Closed-form bounds for a C₂₀H₁₄ hydrocarbon with four hexagons in the Hubbard model

The molecule is C₂₀H₁₄, with the SMILES C=CC1=CC(=C)C2=CC3=CC=CC4=CC=CC(=C43)C2=C1. Its 20 carbons, numbered in that order, have one π orbital each, and the 23 bonds are 1–2–3–4–5–6, 7–8–…–18, 19–20, 3–20, 5–7, 7–19, 9–18, 13–18 and 17–19. The Hamiltonian is H = −t Σ hᵢⱼ + U Σ nᵢ↑nᵢ↓, where hᵢⱼ = Σσ (c†ᵢσ cⱼσ + h.c.) hops along a bond. Here t = 1 and U = 3, so energies are in units of t.

We bracket E₀, the lowest energy of this finite lattice model with 20 π electrons, from the bond graph and its spectrum. Working figures are rounded, while bounds come from interval arithmetic.

Bounds are rounded outwards (lower ones down, upper ones up), and working figures to the nearest. Gaps and percentages come from the printed bounds.

The graph is bipartite, with the 10 atoms 1, 3, 5, 8, 10, 12, 14, 16, 18 and 19 on one sublattice and 10 on the other, so by Lieb's theorem the ground state has spin 0. Its adjacency matrix A has no zero eigenvalues, and the eigenvalues are ±x, where y = x² solves y¹⁰ − 23y⁹ + 219y⁸ − … + 9 = 0. So x = 2.54474, 2.18630, 1.77331, 1.69115, 1.46869, 1.13370, 1, 0.88188, 0.69936 and 0.17509. Dropping the repulsion gives E₀ ≥ −2Σx ≥ −27.109.

At half filling the repulsion equals 1.5Σ(nᵢ − 1)². Shared equally among each atom's bonds, it leaves 23 dimers, whose lowest states are singlets at w/2 − √(w²/4 + 4), with w the mean of 3/degree over the two ends.

degrees | bonds | w | energy ≥
1 and 2 | 1 | 9/4 | −1.1697
1 and 3 | 1 | 2 | −1.2361
2 and 2 | 4 | 3/2 | −1.3861
2 and 3 | 11 | 5/4 | −1.4704
3 and 3 | 6 | 1 | −1.5616

These add up to −33.4942, worse than dropping the repulsion. Give each atom all of its repulsion and half of each hop. Its d neighbours act as one orbital with hopping √d/2, so that star's lowest energy is 0.75 − √(0.5625 + d). With two of degree 1, 10 of degree 2 and eight of degree 3, E₀ ≥ −2×0.5000 − 10×0.8508 − 8×1.1375 = −18.6080.

Langer and Mattis's bound splits H − 15 by spin, into two copies of Tσ + 0.75Σsᵢ(nᵢσ − ½), where Tσ is one spin's hopping and sᵢ = 2nᵢ,−σ − 1 = ±1 is conserved. With s the diagonal matrix of those signs, each is at least −½tr√(A² + 0.5625 − 0.75(As + sA)). Changing sign on one sublattice reverses only the last term, so by concavity it can be dropped:
E₀ ≥ 15 − tr√(A² + 0.5625) ≈ 15 − 2(2.65296 + 2.31136 + 1.92539 + 1.85000 + 1.64911 + 1.35933 + 1.25000 + 1.15768 + 1.02548 + 0.77017) = −16.90296, and the certified bound is E₀ ≥ −16.903.

For upper bounds, let the two spins fill the negative levels of −A with opposite staggered potentials ±Δ. At Δ = 0.9, with ω = √(x² + Δ²), each eigenvalue ±x contributes −x²/ω to the hopping energy and Δ/ω to the total staggered moment.

x | eigenvalues | ω | x²/ω | Δ/ω
2.54474 | 2 | 2.6992 | 2.3991 | 0.3334
2.18630 | 2 | 2.3643 | 2.0217 | 0.3807
1.77331 | 2 | 1.9886 | 1.5813 | 0.4526
1.69115 | 2 | 1.9157 | 1.4929 | 0.4698
1.46869 | 2 | 1.7225 | 1.2523 | 0.5225
1.13370 | 2 | 1.4475 | 0.8879 | 0.6218
1.00000 | 2 | 1.3454 | 0.7433 | 0.6689
0.88188 | 2 | 1.2600 | 0.6172 | 0.7143
0.69936 | 2 | 1.1398 | 0.4291 | 0.7896
0.17509 | 2 | 0.9169 | 0.0334 | 0.9816

The hopping energy is −22.9164, and the moment per atom is m = 0.59352. Each atom's double occupancy is (1 − mᵢ²)/4, and uneven moments only lower the total, so this spin-density wave's repulsion is at most 15(1 − m²) ≈ 9.7160, and E₀ ≤ −13.200. A self-consistent unrestricted determinant reaches −13.304, with |n↑ − n↓| = 0.81 (6), 0.77 (1), 0.64 (4), 0.63 (20), 0.62 (2, 8), 0.60 (10, 12, 14), 0.59 (16), 0.57 (11), 0.56 (15), 0.49 (3, 5, 7), 0.48 (19), 0.47 (17) and 0.46 (9, 13, 18) on the atoms in brackets.

The free determinant Φ can also be mixed with Σ(nᵢ↑ − ½)(nᵢ↓ − ½)Φ. Φ's bond orders pᵢⱼ = (sign A)ᵢⱼ run from 0.405 on 5–7 to 0.907 on 1–2. Before rounding, they have Σp⁴ = 3.6037 over all pairs and Σp³ = 5.2874 over bonds. By Wick's theorem the new state has norm² v = (20 + 2×3.6037)/16 = 1.7005, and lies (27.1084 + 2×5.2874)/(4v) = 5.5400 above Φ. This two-state mixture has about −12.1084 + 2.7700 − √(2.7700² + 9v), and gives E₀ ≤ −14.131.

A product of singlets puts the six-electron ground state on the hexagons {3, 4, 5, 7, 19, 20} and {9, 10, 11, 12, 13, 18} (at most −4.4333 each) and the two-electron one on 1–2, 14–15 and 16–17 (1.5 − √6.25 = −1.0000 each), and leaves one electron on each of atoms 6 and 8. The other eight bonds average to zero, so E₀ ≤ −11.866.

With the two-state mixture, −16.903 ≤ E₀ ≤ −14.131, a gap of 20% of that state's binding energy from separate atoms. The ground state is also a trial state at any other U′, with energy E₀ + (U′ − 3)D, where D = Σ⟨nᵢ↑nᵢ↓⟩. Langer and Mattis's bound is −24.800 at U′ = 0.5 and −9.641 at U′ = 8, so (−9.641 + 14.131)/5 ≤ D ≤ (−14.131 + 24.800)/2.5. The mean double occupancy D/20 therefore lies between 0.044 and 0.214.